Casimir bounds for Fe₄ as a sulfide-bridged chain

All 4 sites are Fe²⁺ (s = 2). H = Σ J Sᵢ·Sⱼ over 3 bonds (model values, cm⁻¹):
J = 150 on 1–2, 3–4
J = 50 on 2–3
Bound E₀, the lowest of its 625 energies, by splitting H into solvable pieces.

Bounds are rounded outwards (lower ones down, upper ones up). Gaps, the slack and its shares come from the printed numbers.

If H is a sum of pieces, E₀ is at least the sum of their lowest eigenvalues. S(A) sums the spins on the sites A, so S(A)² = Σ s(s+1) + 2Σ Sᵢ·Sⱼ. Two such spins of sizes a and b, coupled to c (written a ⊗ b → c), have S(A)·S(B) = [c(c+1) − a(a+1) − b(b+1)]/2. Images are under (1 4)(2 3).

Minimizing each bond, E₀ ≥ −2×150×2×(2 + 1) − 50×2×(2 + 1) = −2100. That would need S₂·S(1,3) = −2×6 = −12, below its minimum −10.

A star is a site with some of its neighbours. A linear program shares the couplings among stars:
  25 S₂·S(1,3) ≥ −25×2×(4 + 1) = −250; likewise S₃·S(2,4)
  125 S₁·S₂ ≥ −125×2×(2 + 1) = −750; likewise S₃·S₄
Pairs in several pieces get their full J: 125 + 25 = 150 on 1–2; 2×25 = 50 on 2–3 (and pairs equivalent by symmetry). So E₀ ≥ −2×250 − 2×750 = −2000.

Any state's mean energy bounds E₀ from above. A collinear state with 2, 4 down satisfies every bond and gives −2×600 − 200 = −1400. In a coupled state Sᵢ acts as gᵢS(A) (projection theorem), with g = 1 at first. Joining A to B adds the energy K times the product S(A)·S(B), where K = Σ J gᵢgⱼ over the bonds between them:
  S₃ with S₄, 2 ⊗ 2 → 0: product (0 − 6 − 6)/2 = −6, K = 150, energy −900.
  S₁ with S₂, 2 ⊗ 2 → 0: product (0 − 6 − 6)/2 = −6, K = 150, energy −900.
So E₀ ≤ −2×900 = −1800, with S = 0.

method | certified E₀ | relative gap to −1887.6
3 bonds | ≥ −2100.0 | 11%
+ 2 stars | ≥ −2000.0 | 6.0%
+ mixtures of S(A)², S(B)², S(A)·S(B) (<0.1 s) | ≥ −2000.0 | 6.0%
SDP, ⟨O†O⟩ ≥ 0 for O linear in the spins (4 moments, <0.1 s) | ≥ −2100.1 | 11%
SDP, O quadratic (17 moments, <0.1 s) | ≥ −1894.5 | 0.37%
collinear | ≤ −1400.0 | 26%
coupled | ≤ −1800.0 | 4.6%
diagonalization (blocks ≤ 17, <0.1 s) | −1887.7 to −1887.6 | 0

Uncertified ⟨Sᵢ·Sⱼ⟩, averaged over images, in the ground state (coupled state in brackets): −5.78 (−6.00) on 1–2, −3.05 (0.00) on 2–3. The last split's slack, −1887.6 + 2000 = 112.4, divides among its pieces by how far their means in that state (from unrounded correlations) exceed their minima:
piece | mean | minimum | share with images
25 S₂·S(1,3) | −220.9 | −250 | 52%
125 S₁·S₂ | −723 | −750 | 48%

Diagonalization finds S = 0 for the ground state. It puts other total spins, led by 1, above −1797.3, so at least 90.3 cm⁻¹ higher.